Energy bounds for the spin-1 Heisenberg chain with random bonds

An infinite chain has spins Sₙ of length 1 (ħ = 1). A bond of type A adds 0.75 Sₙ·Sₙ₊₁ to H, and one of type B adds Sₙ·Sₙ₊₁. Each site adds (Sᶻₙ)². Each bond is independently A with probability 1/4. Bound the ground-state energy per site, e.

Bounds are rounded outwards (lower ones down, upper ones up). Gaps and percentages come from the printed numbers.

Share each term equally among the windows of three spins that hold it. H is the sum of the windows' operators, so e is at least the mean of their lowest levels.

bonds | frequency | operator | lowest level
AA | 1/16 | 0.375 S₁·S₂ + 0.375 S₂·S₃ + (1/3) (Sᶻ₁)² + (1/3) (Sᶻ₂)² + (1/3) (Sᶻ₃)² | −0.7077
AB | 3/16 | 0.375 S₁·S₂ + 0.5 S₂·S₃ + (1/3) (Sᶻ₁)² + (1/3) (Sᶻ₂)² + (1/3) (Sᶻ₃)² | −0.8935
BA | 3/16 | 0.5 S₁·S₂ + 0.375 S₂·S₃ + (1/3) (Sᶻ₁)² + (1/3) (Sᶻ₂)² + (1/3) (Sᶻ₃)² | −0.8935
BB | 9/16 | 0.5 S₁·S₂ + 0.5 S₂·S₃ + (1/3) (Sᶻ₁)² + (1/3) (Sᶻ₂)² + (1/3) (Sᶻ₃)² | −1.0631

So e ≥ −0.9773.

From above, cut the chain into blocks in symmetrized ground states, so that cut bonds average to zero. For example, open blocks have ground energies −0.606 for A, −1.000 for B, −1.663 for AAA, −2.017 for AAB, −1.966 for ABA, −2.299 for ABB, −2.377 for BAB and −2.641 for BBB. Cuts chosen from left to right, each after seeing the bonds of the longest allowed block and the next bond, give e ≤ −0.450 for blocks of up to 2 spins, −0.608 for 4, −0.666 for 6 and −0.695 for 8.

In the optimized lower bounds below, each window may pass to the next any operator on their common spins, which can beat the shares printed above. A gap is the distance to −0.695, as a fraction of that bound's depth below the infinite-temperature energy of 2/3.

spins | words | equal shares | gap | optimized | gap | time
3 | 4 | −0.9773 | 21% | −0.916 | 16% | 0.3 s
4 | 8 | −0.925 | 17% | −0.866 | 13% | 2 s

Hence −0.866 ≤ e ≤ −0.695. The lower bound comes from the optimized windows of four spins in this table, by a separate certificate that is not printed. As an uncertified estimate, a matrix-product state on a typical sample of 1500 bonds has −0.777 per site, which suggests that roughly 48% of this gap is the upper bound's.